Bazley's bounds for two particles in a three-dimensional trap, with Rydberg-dressed repulsion

Two particles in ℝ³ have H = ½(p₁² + p₂² + r₁² + r₂²) + V in oscillator units, with V = 80/(64 + r⁶) at distance r. E is the lowest level with relative angular momentum 2 (as for bosons) and an unexcited centre of mass.

Bounds are rounded outwards (lower ones down, upper ones up). Gaps come from the printed numbers.

Write the state as f(r) times the free r² exp(−r²/4). On f, H = 5 + K + V, and means ⟨…⟩ have the weight r⁶ exp(−r²/2). Here Krᵏ = k rᵏ − k(k + 5) rᵏ⁻², so Kr² = −14 + 2r². ⟨Krᵏ⟩ = 0 gives ⟨r²⟩ = 7, ⟨r⁴⟩ = 63, ⟨r⁶⟩ = 693, ⟨r⁸⟩ = 9009 and ⟨r¹⁰⟩ = 135135.

K has eigenfunctions f₀ = 1 and f₁ = 1 − (1/7)r², at 0 and 2, and ⟨f₁²⟩ = ⟨1 − (2/7)r² + (1/49)r⁴⟩ = 1 − 2 + 9/7 = 2/7. If P projects on the first n, Schwarz's inequality gives Bazley's V ≥ P(PV⁻¹P)⁻¹P. K plus this smaller operator is an n × n matrix with all other levels untouched, so its levels are lower bounds. V⁻¹ = (64 + r⁶)/80 needs
⟨f₀|64 + r⁶|f₀⟩ = ⟨64 + r⁶⟩ = 64 + 693 = 757
⟨f₀|64 + r⁶|f₁⟩ = ⟨64 − (64/7)r² + r⁶ − (1/7)r⁸⟩ = 64 − 64 + 693 − 1287 = −594
⟨f₁|64 + r⁶|f₁⟩ = ⟨64 − (128/7)r² + (64/49)r⁴ + r⁶ − (2/7)r⁸ + (1/49)r¹⁰⟩ = 6266/7.
Normalized, V⁻¹ ≈ [[9.463, −13.89], [−13.89, 39.16]], which is inverted before rounding.
n = 1 gives the level 80/757 ≈ 0.106 < 2, so E − 5 ≥ 0.105.
For n = 2, inverting and adding K gives [[0.2205, 0.0782], [0.0782, 2.0533]], with lowest eigenvalue 1.1369 − √(0.9164² + 0.0782²) ≈ 0.217 < 4, so E − 5 ≥ 0.217.

Rayleigh–Ritz in the same functions gives upper bounds. Here are the bounds on E − 5, with gaps relative to V's shift of this level, about 0.327.
n | lower | upper | gap
1 | 0.105 | 0.370 | 81%
2 | 0.217 | 0.332 | 35%
4 | 0.314 | 0.328 | 4.3%
8 | 0.3258 | 0.3275 | 0.52%
16 | 0.327386 | 0.327422 | 0.011%
32 | 0.32742033 | 0.32742108 | 0.00023%
Inner projections and Rayleigh–Ritz on 24 powers of r, odd ones included (0.30 s), give 0.32742095 ≤ E − 5 ≤ 0.32742107. Altogether 5.32742095 ≤ E ≤ 5.32742107.